Resonant atoms and molecules on the ladder with unequal legs at filling 2

Each site of the infinite ladder with unequal legs (one leg of A sites and one of B sites) holds any number of atoms a and molecules b, with n = n_a + 2n_b. An A site (1/2 of all) has 2 AA bonds and 1 rung bond, and a B site has 2 BB bonds and 1 rung bond.
H = −Σ_AA K_ij − Σ_BB K_ij − Σ_rung K_ij + Σ u_i, with K_ij = a_i†a_j + ½b_i†b_j + h.c. and u = 20n(n − 1) + 40n_b − 5(b†a² + h.c.), to which B sites add 30n.
Bound e, the lowest energy per site at mean density ⟨n⟩ = 2.

Bounds and percentage ranges are rounded outwards (lower ends down, upper ends up), and the tail's coefficients down. Gaps and other percentages come from the printed numbers.

Anderson's bound writes H as a sum of overlapping cluster Hamiltonians h, each at least its lowest level. A chemical potential handles the density: replacing u by v = u − 71n shifts e by −142. Each h conserves N = Σ n, so small N can be diagonalized (levels at or near the minimum are rounded down, to certified floors). For the tail of large N, h is bounded by a sum of one-site floors, since ±K_ij ≤ n_i + n_j, and b†a² + h.c. ≤ 4n_b + ¼n_a(n_a − 1) gives u ≥ −(75/4)n + (75/4)n² before the shift on B.
An AA bond has h = −K₁₂ + (1/3)(v₁ + v₂). For N = 0…6 the lowest levels are 0, −24.667, −47.631, −60.127, −69.63, −69.6843, −65.817. For whole n the floor is 6.25n² − (371/12)n ≥ 10n − 66.5 on each end, so h ≥ 10N − 133, which is at least −63 from N = 7 on.
A BB bond has h = −K₁₂ + (1/3)(v₁ + v₂). For N = 0…4 the lowest levels are 0, −14.667, −27.631, −30.1267, −29.63. For whole n the floor is 6.25n² − (251/12)n ≥ 10n − 221/6 on each end, so h ≥ 10N − 221/3, which is at least −23.6667 from N = 5 on.
A rung bond, from A to B, has h = −K₁₂ + (1/3)v₁ + (1/3)v₂. For N = 0…5 the lowest levels are 0, −23.766, −37.966, −48.613, −50.3193, −47.74. For whole n the floor is 6.25n² − (371/12)n ≥ 10n − 66.5 on A and 6.25n² − (251/12)n ≥ 10n − 221/6 on B, so h ≥ 10N − 310/3, which is at least −43.3334 from N = 6 on.
So e ≥ 142 + 1/2 × (−69.6843) + 1/2 × (−30.1267) + 1/2 × (−50.3193) ≥ 66.934.

For the star of bonds around an A site, let h be 0.58u − 41.6n at the centre, plus the mean of 0.33u − 24.2n − K over its 2 AA neighbours, plus 0.15u − 11n − 0.57K for its rung neighbour. For N = 0…12 the lowest levels are 0, −41.626, −60.889, −73.15, −85.192, −91.875, −97.867, −103.436, −104.655, −104.7159, −103.881, −100.868, −95.579. For whole n the floor is 10.875n² − 54.045n ≥ 6n − 82.26 on the centre, 3.09375n² − 15.694n ≥ 6n − 37.276 on each of 2 tips and 2.8125n² − 9.8825n ≥ 6n − 22.335 on one tip, so h ≥ 6N − 179.147, which is at least −101.147 from N = 13 on.
For the star of bonds around a B site, let h be 0.51u − 36.7n at the centre, plus the mean of 0.34u − 24.4n − K over its 2 BB neighbours, plus 0.09u − 6.3n − 0.43K for its rung neighbour. For N = 0…10 the lowest levels are 0, −21.447, −28.756, −35.858, −42.229, −45.526, −47.696, −48.423, −48.4398, −47.479, −43.333. For whole n the floor is 9.5625n² − 32.3925n ≥ 6n − 38.535 on the centre, 3.1875n² − 10.7875n ≥ 6n − 21.675 on each of 2 tips and 1.6875n² − 8.4175n ≥ 6n − 30.67 on one tip, so h ≥ 6N − 112.555, which is at least −46.555 from N = 11 on.
The stars add up to H with u replaced by u − 72.1n, so e ≥ 144.2 + 1/2 × (−104.7159) + 1/2 × (−48.4398) ≥ 67.622.

Trial states bound e from above. The best Gutzwiller product of one-site states that was found has probabilities P(0), P(1), … ≈ <0.001, 0.007, 0.759, 0.232, 0.002, <0.001, … with |⟨a⟩| = 0.85 and |⟨b⟩| = 0.02 on A, and 0.001, 0.237, 0.754, 0.008, <0.001, … with |⟨a⟩| = 0.74 and |⟨b⟩| = 0.01 on B. From its unrounded amplitudes, on-site energy 70.168 and hopping −1.904 give e ≤ 68.264. Products of clusters of 2 sites, holding all the rung bonds, give 68.153. Matrix-product states of bond dimension 2, 4, 8 and 12 give 68.045, 67.935, 67.907 and 67.904.

In the table, a cluster's bonds first have equal weights within a class, each with its share of its ends. Then each u, n and bond gets its own weight. The chemical potential is optimized for every entry. Sectors up to the listed N (lower for a row's smaller clusters) are certified one by one, on symmetric states, which hold the lowest level by Perron–Frobenius. Gaps from the reweighted bounds to 67.904 are relative to T = 2.17, the size of the hopping energy in the matrix-product state.
clusters | sites | N ≤ | states in the largest sector | e ≥ (equal) | e ≥ (reweighted) | gap | seconds
bonds | 2, 2, 2 | 18 | 385 | 66.934 | 67.082 | 38% | 1
pairs of adjacent bonds of one class + rung bonds | 3, 3, 2 | 11 | 458 | 67.084 | 67.142 | 35% | 0.8
stars | 4, 4 | 14 | 7656 | 67.612 | 67.645 | 12% | 3
4-rings | 4 | 14 | 7280 | 67.505 | 67.505 | 18% | 0.8

Once averaged over the lattice's symmetries, a state has the same ⟨n⟩, ⟨u⟩ and ⟨K⟩ throughout each class, and reweighting exploits that. The optimum of the equally weighted stars has these uncertified averages:
part | averages | its best share of the class's u or K
α: 1 A site of degree 3 | ⟨n⟩ = 2.18, ⟨u⟩ = 53.07 | 0.58
β: 2 A sites of degree 1 | ⟨n⟩ = 2.07, ⟨u⟩ = 45.22 | 0.33
γ: 1 B site of degree 1 | ⟨n⟩ = 1.67, ⟨u⟩ = 76.54 | 0.15
2 AA bonds α–β | ⟨K⟩ = 1.56 | 1.00
1 rung bond α–γ | ⟨K⟩ = 1.94 | 0.57
δ: 1 B site of degree 3 | ⟨n⟩ = 1.82, ⟨u⟩ = 87.16 | 0.51
ε: 2 B sites of degree 1 | ⟨n⟩ = 1.96, ⟨u⟩ = 96.61 | 0.34
ζ: 1 A site of degree 1 | ⟨n⟩ = 2.26, ⟨u⟩ = 59.17 | 0.09
2 BB bonds δ–ε | ⟨K⟩ = 1.24 | 1.00
1 rung bond δ–ζ | ⟨K⟩ = 2.04 | 0.43
After reweighting, ⟨u⟩ = 56.26 on A sites, ⟨u⟩ = 84.23 on B sites, ⟨K⟩ = 1.86 on AA bonds, ⟨K⟩ = 1.89 on rung bonds and ⟨K⟩ = 1.45 on BB bonds. Leaving the weights of n, of u or of the bonds unoptimized gives 67.637, 67.637 or 67.643. With all weights free, also making equivalent sites agree on every P(n) up to n = 5 gives 67.647. Thus 67.647 ≤ e ≤ 67.904, and the Gutzwiller bound is too high by 16% to 29% of T.

With the hopping scaled by s, using reweighted 4-rings:
s | e ≥ | Gutzwiller e ≤
1/4 | 68.726 | 68.787
1/2 | 68.525 | 68.787
3/4 | 68.122 | 68.658
5/4 | 66.743 | 67.729
3/2 | 65.896 | 67.101
2 | 64.046 | 65.644
As e is concave in s, the true hopping energy at s = 1 is at least (64.046 − 67.904)/1 = −3.858 and at most (67.904 − 68.525)/0.5 = −1.242.